The order of the levels of the Lennard-Jones (8,4) potential

In the continuum in three dimensions, H = −∇² + V(r) (ħ = 1, mass ½), with V(r) = 30(1/r⁸ − 2/r⁴). A level's label starts with its number of radial nodes plus one. In what order do the lowest levels come, and how short a proof does each step have?

Bounds are rounded outwards (lower ones down, upper ones up), and each staircase's heights away from the curve that it bounds, sometimes with an extra margin. Gaps between levels come from the printed numbers.

At a fixed energy ε, the reduced radial function obeys w″ = Qw, with Q = ℓ(ℓ + 1)/r² + (V − ε). By Sturm's theorem its zeros count the sector's levels below ε, and raising Q can only remove zeros. So a staircase above Q can prove that one level is below ε, and a staircase below Q that the next is above. The table lists consecutive levels from a validated integration, with the running number of states, not counting spin. It then gives the gap to the next level, between the middles of their intervals and relative to the lower one's binding energy, a separating ε, and the fewest steps found for the two staircases, with at most 60 each and round radii.

level | E between | states | gap | ε | steps
1s | −12.77 and −12.76 | 1 | 11% | – | none found
1p | −11.34 and −11.33 | 4 | 24% | −10 | 28 + 18
1d | −8.560 and −8.559 | 9 | 46% | −7 | 21 + 9
1f | −4.639 and −4.638 | 16 | 81% | −2 | 10 + 12
2s | −0.8699 and −0.8698 | 17 | 49% | – | none found
2p | −0.4421 and −0.4420 | 20 | 98% | – | none found
1g | −0.008805 and −0.008804 | 29 | – | – | –

Two of these pairs of staircases are written out below. On a step of height ±k², let a be k times its length. Then y = w′/w becomes k(y + k tanh a)/(k + y tanh a) for +k², and k(y − k tan a)/(k + y tan a) for −k². w starts at zero, and the last step adds a zero if it's entered with y < −k. A wall is an infinitely high step, which starts w at zero or ends the count. Each row gives the radius where a step ends, its height (proved in interval arithmetic), a, the new y and the zeros so far. The proof itself uses unrounded a and y.

For 1d < −7, Q = 30/r⁸ − 60/r⁴ + 6/r² + 7, and a staircase above Q must give at least one zero:
r | height | a | y | zeros
0.68 | wall | – | ∞ | 0
0.75 | 395.6 | 1.392 | 22.51 | 0
0.79 | 127.8 | 0.4522 | 14.81 | 0
0.83 | 60.4 | 0.3109 | 10.90 | 0
0.86 | 22.5 | 0.1423 | 8.731 | 0
0.9 | 5.7 | 0.09550 | 6.645 | 0
0.94 | −7.3 | 0.1081 | 5.014 | 0
0.98 | −13.8 | 0.1486 | 3.708 | 0
1.05 | −16.5 | 0.2843 | 1.990 | 0
1.1 | −15 | 0.1936 | 1.118 | 0
1.15 | −12.9 | 0.1796 | 0.4411 | 0
1.2 | −10.7 | 0.1636 | −0.09659 | 0
1.25 | −8.7 | 0.1475 | −0.5374 | 0
1.3 | −6.7 | 0.1294 | −0.8985 | 0
1.35 | −5 | 0.1118 | −1.204 | 0
1.4 | −3.5 | 0.09354 | −1.468 | 0
1.5 | −1 | 0.1000 | −1.839 | 0
1.6 | 0.9 | 0.09487 | −2.142 | 0
1.75 | 3 | 0.2598 | −2.483 | 0
2.1 | 5.4 | 0.8133 | −3.263 | 0
∞ | 7.2 | – | k ≈ 2.683 | 1

For 1f > −7, Q = 30/r⁸ − 60/r⁴ + 12/r² + 7, and a staircase below Q must give no zeros:
r | height | a | y | zeros
0.76 | 117.4 | 8.235 | 10.84 | 0
0.83 | 31.1 | 0.3904 | 7.495 | 0
0.89 | 2.7 | 0.09859 | 5.287 | 0
1.15 | −11.4 | 0.8779 | 0.4228 | 0
1.25 | −8.5 | 0.2915 | −0.4332 | 0
1.35 | −4.9 | 0.2214 | −0.9743 | 0
1.5 | −1.8 | 0.2012 | −1.465 | 0
1.75 | 1.6 | 0.3162 | −1.670 | 0
∞ | 4.8 | – | k ≈ 2.191 | 0

For 1f < −2, Q = 30/r⁸ − 60/r⁴ + 12/r² + 2, and a staircase above Q must give at least one zero:
r | height | a | y | zeros
0.73 | wall | – | ∞ | 0
0.82 | 185.3 | 1.225 | 16.18 | 0
0.89 | 34 | 0.4082 | 8.891 | 0
0.96 | −2.2 | 0.1038 | 5.378 | 0
1.15 | −13.4 | 0.6955 | 1.043 | 0
1.25 | −9.8 | 0.3130 | 0.02698 | 0
1.35 | −6.7 | 0.2588 | −0.6566 | 0
1.5 | −3.3 | 0.2725 | −1.295 | 0
1.8 | 0.3 | 0.1643 | −1.961 | 0
∞ | 2.7 | – | k ≈ 1.643 | 1

For 2s > −2, Q = 30/r⁸ − 60/r⁴ + 2, and a staircase below Q must give at most one zero:
r | height | a | y | zeros
0.74 | 135.5 | 8.614 | 11.64 | 0
0.81 | 24.5 | 0.3465 | 7.451 | 0
0.87 | −11.4 | 0.2026 | 4.650 | 0
1.4 | −28.1 | 2.809 | 9.287 | 1
1.55 | −11.6 | 0.5109 | 2.918 | 1
1.7 | −7.5 | 0.4108 | 1.178 | 1
1.85 | −4.8 | 0.3286 | 0.3644 | 1
2 | −3 | 0.2598 | −0.09092 | 1
2.15 | −1.7 | 0.1956 | −0.3541 | 1
2.4 | −0.8 | 0.2236 | −0.6127 | 1
2.95 | 0.2 | 0.2460 | −0.7539 | 1
∞ | 1.2 | – | k ≈ 1.095 | 1